Moment hierarchy for the mixed-field Ising antiferromagnet on a 1/4-depleted simple cubic lattice, J = (1, 1, 1, 1), g = 1, h = 1

Spins 1/2 with Pauli matrices X, Y, Z sit on an infinite simple cubic lattice with 1/4 of its sites removed. Its 3D cell has six sites (A1, A2, B1, B2, C1, C2), and B1(1,0,0) is B1 shifted by (1,0,0) cells. Each cell's 13 bonds form four symmetry classes:
class 1, J₁ = 1: A1–B1, A1–B1(1,0,0), A1–B1(0,1,0), A1–B1(1,1,0), A2–B2, A2–B2(−1,0,0), A2–B2(0,−1,0), A2–B2(−1,−1,0) (making sheets)
class 2, J₂ = 1: A1–B2, A2–B1 (making dimers)
class 3, J₃ = 1: A1–C1, A2–C2 (making dimers)
class 4, J₄ = 1: C1–C2(0,0,−1) (making dimers)
H = Σ J ZᵢZⱼ − h Σ Xᵢ − g Σ Zᵢ counts each bond once, with g = 1 and h = 1. Bound the ground-state energy per site, e.

Bounds and proved ranges are rounded outwards (lower ends down, upper ends up). Gaps and percentages come from the printed numbers.

Let z₁, z₂, z₃, z₄ be the means of ⟨ZZ⟩ over each class, x(A), x(B), x(C) those of ⟨X⟩ over each letter's sites and m(A), m(B), m(C) those of ⟨Z⟩ over each letter's sites. Then e = (4/3)z₁ + (1/3)z₂ + (1/3)z₃ + (1/6)z₄ − (1/3)x(A) − (1/3)x(B) − (1/3)x(C) − (1/3)m(A) − (1/3)m(B) − (1/3)m(C). Squares give a first bound. Products are symmetrized, so that anticommuting strings cancel, and a string outside H is bounded by ±1.
Call A1 site 0 and B1, B1(1,0,0), B1(0,1,0), B1(1,1,0), B2, C1 sites 1 to 6, with T₁ = Z₀Z₁+Z₀Z₂+Z₀Z₃+Z₀Z₄, T₂ = Z₀Z₅, T₃ = Z₀Z₆, T₄ = X₀ and T₅ = Z₀. For V = −2.6 − 0.5 T₁ − 0.5 T₂ + T₄ + 0.4 T₅,
  0 ≤ V² = 6.76 + 2.6 T₁ + 2.6 T₂ − 5.2 T₄ − 2.08 T₅ + 0.25 T₁² + 0.5 T₁T₂ − T₁T₄ − 0.4 T₁T₅ + 0.25 T₂² − T₂T₄ − 0.4 T₂T₅ + T₄² + 0.8 T₄T₅ + 0.16 T₅².
On average T₁ = 4z₁, T₂ = z₂, T₄ = x(A), T₅ = m(A), T₁² ≤ 16, T₁T₂ ≤ 4, T₁T₄ = 0, T₁T₅ = 4m(B), T₂² = 1, T₂T₄ = 0, T₂T₅ = m(B), T₄² = 1, T₄T₅ = 0 and T₅² = 1, so 10.4 z₁ + 2.6 z₂ − 5.2 x(A) − 2.08 m(A) − 2m(B) ≥ −14.17.
Call B1 site 0 and A1, A1(−1,0,0), A1(0,−1,0), A1(−1,−1,0), A2 sites 1 to 5, with T₁ = Z₀Z₁+Z₀Z₂+Z₀Z₃+Z₀Z₄, T₂ = Z₀Z₅, T₃ = X₀ and T₄ = Z₀. For V = −2.9 − 0.5 T₁ − 0.5 T₂ + T₃ + 0.6 T₄,
  0 ≤ V² = 8.41 + 2.9 T₁ + 2.9 T₂ − 5.8 T₃ − 3.48 T₄ + 0.25 T₁² + 0.5 T₁T₂ − T₁T₃ − 0.6 T₁T₄ + 0.25 T₂² − T₂T₃ − 0.6 T₂T₄ + T₃² + 1.2 T₃T₄ + 0.36 T₄².
On average T₁ = 4z₁, T₂ = z₂, T₃ = x(B), T₄ = m(B), T₁² ≤ 16, T₁T₂ ≤ 4, T₁T₃ = 0, T₁T₄ = 4m(A), T₂² = 1, T₂T₃ = 0, T₂T₄ = m(A), T₃² = 1, T₃T₄ = 0 and T₄² = 1, so 11.6 z₁ + 2.9 z₂ − 5.8 x(B) − 3m(A) − 3.48 m(B) ≥ −16.02.
Call C1 site 0 and A1, C2(0,0,−1) sites 1 to 2, with T₁ = Z₀Z₁, T₂ = Z₀Z₂, T₃ = X₀ and T₄ = Z₀. For V = −1.9 − T₁ − 0.5 T₂ + T₃ + 0.6 T₄,
  0 ≤ V² = 3.61 + 3.8 T₁ + 1.9 T₂ − 3.8 T₃ − 2.28 T₄ + T₁² + T₁T₂ − 2T₁T₃ − 1.2 T₁T₄ + 0.25 T₂² − T₂T₃ − 0.6 T₂T₄ + T₃² + 1.2 T₃T₄ + 0.36 T₄².
On average T₁ = z₃, T₂ = z₄, T₃ = x(C), T₄ = m(C), T₁² = 1, T₁T₂ ≤ 1, T₁T₃ = 0, T₁T₄ = m(A), T₂² = 1, T₂T₃ = 0, T₂T₄ = m(C), T₃² = 1, T₃T₄ = 0 and T₄² = 1, so 3.8 z₃ + 1.9 z₄ − 3.8 x(C) − 1.2 m(A) − 2.88 m(C) ≥ −7.22.
Multiplying by 5/78, 5/87 and 5/57 and adding gives e ≥ −2.46236 + R, with the remainder R = 0.07768 m(A) − 0.00513 m(B) − 0.08071 m(C) (rounded away from zero). Since m(A) ≥ −1, m(B) ≤ 1 and m(C) ≤ 1, R ≥ −0.16352. So e ≥ −2.6259.

Any state bounds e from above. These repeat a unit along the given cell vectors, perhaps with commuting or disjoint gates on top, so that interval arithmetic can evaluate them on the infinite lattice.
optimized unit | repeated by | e ≤
twelve unentangled spins | (1,1,0) (1,−1,0) (0,1,1) | −2.3565
twelve spins with 26 commuting gates exp(−iθSᶻSᶻ), one a bond, in local axes | (1,1,0) (1,−1,0) (0,1,1) | −2.3606
one 16-site and one 2-site cluster | (1,2,0) (1,−1,0) (0,1,1) | −2.3602
one 16-site and one 2-site cluster joined by three 4-site and two 3-site gates | (1,2,0) (1,−1,0) (0,1,1) | −2.3605

The matrix ⟨P†Q⟩ over any list of operators is positive semidefinite in every state. A ground state averaged over symmetries keeps its energy, so entries can be equated under translations and 16 point operations, and many vanish or coincide by spin symmetries and time reversal. Optimizing over the remaining entries, or moments, is a semidefinite program, whose dual certificate is verified in interval arithmetic. Lists are centred on A1, B1 and C1, with 1 included, and reach is the sum of an operator's sites' distances from the centre, in bonds. For example, with A1, B1, B2, C1 as sites 0 to 3, the matrix's real part includes
P \ Q | Z₀ | Z₁ | Z₂ | Z₃ | iY₀
Z₀ | 1 | z₁ | z₂ | z₃ | x(A)
Z₁ | z₁ | 1 | ⟨Z₁Z₂⟩ | ⟨Z₁Z₃⟩ | 0
Z₂ | z₂ | ⟨Z₁Z₂⟩ | 1 | ⟨Z₂Z₃⟩ | 0
Z₃ | z₃ | ⟨Z₁Z₃⟩ | ⟨Z₂Z₃⟩ | 1 | 0
iY₀ | x(A) | 0 | 0 | 0 | 1

rung | operators added (how many at each centre) | moments | e ≥ | relative gap to −2.3606 | seconds
1 | X, Y, Z to reach 1 (21+18+9); H's own bond strings to reach 1 (6+5+2) | 87 | −2.3770 | 0.69% | <0.1
2 | X, Y, Z to reach 2 (60+69+27); H's own bond strings to reach 3 (27+30+8) | 432 | −2.3720 | 0.48% | 0.3
3 | other Pauli strings on bonds to reach 1 (48+40+16) | 973 | −2.3608 | 0.0085% | 1
4 | X, Y, Z to reach 3 (159+144+78) | 1927 | −2.3608 | 0.0085% | 5

Starting from rung 3's −2.3608, each group of operators is either dropped or extended by one shell, and the extensions' gains were used to choose rung 4:
operators | e ≥ if dropped | next reach (how many) | moments | e ≥ if extended
X, Y, Z | −2.3614 | 3 (159+144+78) | 1927 | −2.3608
H's own bond strings | −2.3608 | 5 (80+75+33) | 1522 | −2.3608
other Pauli strings on bonds | −2.3720 | not run | – | –

Rung 3 raises the −2.6259 worked out above to −2.3608, with a separate certificate that isn't printed. So −2.3608 ≤ e ≤ −2.3606. Minimizing and maximizing a mean under rung 3 and e ≤ −2.3606 bounds it too.
symmetry-averaged mean | rung 4, uncertified | best trial state | proved range
z₁ | −0.963 | −0.963 | −0.966 to −0.959
z₂ | −0.963 | −0.963 | −0.966 to −0.959
z₃ | −0.734 | −0.735 | not run
z₄ | 0.519 | 0.521 | not run
x(A) | 0.214 | 0.213 | not run
x(B) | 0.168 | 0.168 | not run
x(C) | 0.656 | 0.656 | not run
m(A) | −0.976 | −0.977 | not run
m(B) | 0.985 | 0.986 | not run
m(C) | 0.747 | 0.748 | 0.733 to 0.761
ZZ on A1–A2 (2 steps) | 0.953 | not run | 0.947 to 0.959
ZZ on A1–A1(1,0,0) (2 steps) | 0.953 | not run | 0.947 to 0.959
ZZ on A1–B2(1,0,0) (3 steps) | −0.962 | not run | −0.966 to −0.958
ZZ on A1–C1(1,0,0) (3 steps) | −0.730 | not run | not run
ZZ on A1–A2(−1,0,0) (4 steps) | 0.953 | not run | not run

At other values of h, rung 3 and a state with commuting gates, its repeating unit and angles chosen afresh for each row, give these bounds, beside some of the rung's uncertified means:
h | e ≥ | e ≤ | relative gap | x(A) | x(B) | x(C) | ZZ on A1–A2
0.25 | −2.1807 | −2.1806 | 0.0046% | 0.05 | 0.04 | 0.24 | 1.00
0.5 | −2.2207 | −2.2205 | 0.0090% | 0.10 | 0.08 | 0.43 | 0.99
0.75 | −2.2820 | −2.2819 | 0.0044% | 0.16 | 0.13 | 0.56 | 0.97
1.25 | −2.4543 | −2.4541 | 0.0081% | 0.27 | 0.21 | 0.72 | 0.92
1.5 | −2.5610 | −2.5606 | 0.016% | 0.33 | 0.26 | 0.77 | 0.89
2 | −2.8102 | −2.8093 | 0.032% | 0.44 | 0.35 | 0.83 | 0.80